Electron capture from Li²⁺ (n = 3) into O⁷⁺ (n = 7)

An electron in ℝ³ has H = −½Δ − 8/r_A − 3/r_B in atomic units, with A and B fixed R apart. In ξ = (r_A+r_B)/R and η = (r_B−r_A)/R, the level 8kπ of OLi¹⁰⁺ has axial angular momentum m = 1, no node in ξ and 6 nodes in η, and 9lπ has one more in η (the names are those of the united atom). How close do their energies E come for 25 ≤ R ≤ 35?

Bounds are rounded outwards (lower ones down, upper ones up). Percentages and the tables' bounds on the gap come from the printed numbers.

A's n = 7 parabolic state with n₁ = 0, n₂ = 5 has E ≈ −32/49 − 3/R − 315/(16R²) − 7497/(64R³), and B's n = 3 state with n₂ = 1 has E ≈ −1/2 − 8/R − 12/R² + 8/R³. To order 1/R these uncertified curves meet at 5/(15/98) = 32.7, and with all their terms at 30.1. Their combinations have 5 + 1 = 6 or 7 nodes in η.

With E = −2p²/R², 2r_Ar_B(H−E) is the sum of X = −∂(ξ²−1)∂ + 1/(ξ²−1) + p²(ξ²−1) − 11Rξ on ξ > 1 and Y = −∂(1−η²)∂ + 1/(1−η²) + p²(1−η²) − 5Rη on |η| < 1. Both levels use X's lowest eigenvalue α, with Y's seventh or eighth β. Those never coincide, so 8kπ and 9lπ can't cross. As α + β grows with p and vanishes at a level, the level is above a trial energy exactly when α + β > 0 there. On Laguerre and Legendre series, X and Y are diagonal plus a sum of squares. Dropping the squares beyond a cut gives exact floors under α and β, and zeroing the coefficients beyond it gives ceilings.
At R = 29.9345 and p = 18.7091, 8kπ has α ≤ −271.724 and β ≤ 271.723, so α + β ≤ −0.001, and 9lπ has α ≥ −271.7241 and β ≥ 271.7264, so α + β ≥ 0.0023. In Y, 350.0(1−η²) − 149.7η crests at η = −0.21 with the value 366.0, 94.3 above 8kπ's β ≈ 271.7, so the electron has to tunnel from B to A.

At 29.9345, cuts at N Laguerre and L Legendre terms give:
N | L | 8kπ | 9lπ | apart by at least | time
2 | 21 | [−0.814, −0.780] | [−0.793, −0.775] | overlap | 30 ms
3 | 24 | [−0.78218, −0.78124] | [−0.78132, −0.78106] | overlap | 20 ms
3 | 27 | [−0.781323, −0.781254] | [−0.781297, −0.781240] | overlap | 30 ms
4 | 27 | [−0.7812645, −0.7812571] | [−0.7812474, −0.7812426] | 0.0000097 | 30 ms
4 | 30 | [−0.7812582, −0.7812579] | [−0.7812439, −0.7812435] | 0.000014 | 30 ms
5 | 30 | [−0.7812580, −0.7812579] | [−0.7812436, −0.7812435] | 0.0000143 | 30 ms

From 25 to 35 the two trade places. The last column has each one's probability (uncertified) of being on B's side of the crest in Y's potential.
R | 8kπ | 9lπ | gap ≤ | on B
25 | [−0.841, −0.840] | [−0.817, −0.816] | 0.025 | >0.99, <0.01
29.925 | [−0.781347, −0.781346] | [−0.781302, −0.781301] | 4.6×10⁻⁵ | 0.97, 0.03
29.932 | [−0.781280, −0.781279] | [−0.781261, −0.781260] | 2.0×10⁻⁵ | 0.81, 0.19
29.9345 | [−0.78125793, −0.78125792] | [−0.78124354, −0.78124353] | 1.44×10⁻⁵ | 0.51, 0.49
29.937 | [−0.781241, −0.781240] | [−0.781223, −0.781222] | 1.9×10⁻⁵ | 0.20, 0.80
29.942 | [−0.781211, −0.781210] | [−0.781176, −0.781175] | 3.6×10⁻⁵ | 0.04, 0.96
35 | [−0.759, −0.758] | [−0.739, −0.738] | 0.021 | <0.01, >0.99

A table says nothing between its rows, but the product RE falls as R grows, by the virial theorem. So on a stretch [x, y] the gap is at least (y × 9lπ's floor at y − x × 8kπ's ceiling at x)/y. For instance,
on [34.13, 35], (34.13×0.761 − 35×0.739)/35 ≥ 0.00308;
on [33.41, 34.13], (33.41×0.764 − 34.13×0.746)/34.13 ≥ 0.00188;
on [32.81, 33.41], (32.81×0.767 − 33.41×0.751)/33.41 ≥ 0.00222;
on [29.93451, 29.9347], (29.93451×0.7812578 − 29.9347×0.781242)/29.9347 ≥ 1.08×10⁻⁵;
on [29.93432, 29.93451], (29.93432×0.7812593 − 29.93451×0.7812435)/29.93451 ≥ 1.08×10⁻⁵;
on [29.93413, 29.93432], (29.93413×0.7812608 − 29.93432×0.781245)/29.93432 ≥ 1.08×10⁻⁵;
on [25.77, 26.5], (25.77×0.829 − 26.5×0.804)/26.5 ≥ 0.00216;
on [25, 25.77], (25×0.84 − 25.77×0.81)/25.77 ≥ 0.00490.
109 stretches prove a gap of at least 1.00×10⁻⁵, 146 stretches (4.9 s) prove 1.30×10⁻⁵, and 283 stretches (10 s) prove 1.42×10⁻⁵. So the least gap is in [1.42×10⁻⁵, 1.44×10⁻⁵], which fixes it to 1.4%; its top end is 0.0029% of Li²⁺'s n = 3 binding energy.

The slopes of the two series differ by 5/R² − 15.4/R³ − 375/R⁴ = 0.00455 at R = 29.9. With that, Landau–Zener theory (no bound) gives even odds of capture in one passage at the radial speed π(1.44×10⁻⁵)²/(2 ln 2 × 0.00455) = 1.0×10⁻⁷.